Particular solutions in a convex quadrilateral

The vertices are A(0, 0), B(5, 0), C(4, 1) and D(0, 2), anticlockwise. Enclose the lowest eigenvalues of the continuum −∇² with hard walls.

Bounds are rounded outwards (lower ones down, upper ones up), and the relative error ε is rounded up.

In polar coordinates about a corner, with θ = 0 on the next side and continuous across the polygon, write [ν] = J_ν(2.19r) sin νθ. If ν is a multiple of 180°/angle, this vanishes on both adjacent sides. The sum u of the terms below solves −∇²u = 2.19²u exactly, and is fitted to be small on the walls. Every fit starts from an accurate finite-element estimate of the level.

corner | angle | terms | r, θ at (1.2, 0.8) | value there
A | 90° | 0.23[2] + 0.06[4] | 1.442, 33.7° | 0.1095
B | 45° | 0.1[4] | 3.883, 33.1° | −0.0154
C | 149.04° | 0.31[1.208] + 0.29[2.416] + 0.17[3.623] | 2.807, 18.1° | −0.0225
D | 75.96° | 1.92[2.370] − 1.23[4.739] | 1.697, 45.0° | 0.9289

side | u at its midpoint, corner by corner | proved bound on its size along the side
AB | 0.1392 − 0.1406 = −0.0014 | 0.019
BC | 0.007 − 0.028 = −0.021 | 0.023
CD | −0.0114 + 0.0063 = −0.0051 | 0.016
DA | 0.002 − 0.022 = −0.020 | 0.024

On the disc of radius 0.8 about (1.2, 0.8), the angular mean of u is 1.0005 J₀(2.19r), whose square integrates to 1.0005²π×0.8²(J₀² + J₁²), with J₀ = 0.3679 and J₁ = 0.5802 at the rim. So ‖u‖ ≥ 0.974. Then ε = (wall maximum)√area/‖u‖ ≤ 0.024√6.5/0.974 ≤ 0.063, and Moler–Payne puts a level between 2.19²/(1 ± ε), in [4.51, 5.12]. It is λ₁, since finite elements prove λ₂ ≥ 7.22. Longer sums, with the wavenumber refitted, give:

terms | relative error ε | lower | upper | time
16 | 0.0063 | 4.738 | 4.799 | 0.2 s
24 | 0.00023 | 4.7673 | 4.7696 | 0.2 s
32 | 1.9×10⁻⁵ | 4.76834 | 4.76853 | 0.3 s
40 | 2.7×10⁻⁶ | 4.768426 | 4.768453 | 0.3 s
48 | 5.3×10⁻⁷ | 4.7684368 | 4.7684419 | 0.4 s

With one corner left out and all 32 terms placed at the others, ε is 0.0026 without C (ν = 1.208), 0.00058 without D (ν = 2.370), 1.8×10⁻⁵ without B (ν = 4) and 4.5×10⁻⁶ without A (ν = 2).

Higher levels are enclosed in the same way, and numbered by finite-element bounds on their neighbours.

level | the one before ≤ | the next ≥ | ε, 48 terms | enclosure
2 | 4.77 | 10.0 | 4.7×10⁻⁶ | 7.297058 to 7.297128
3 | 7.30 | 13.5 | 0.00018 | 10.2022 to 10.2060
4 | 10.3 | 14.9 | 0.00091 | 13.797 to 13.823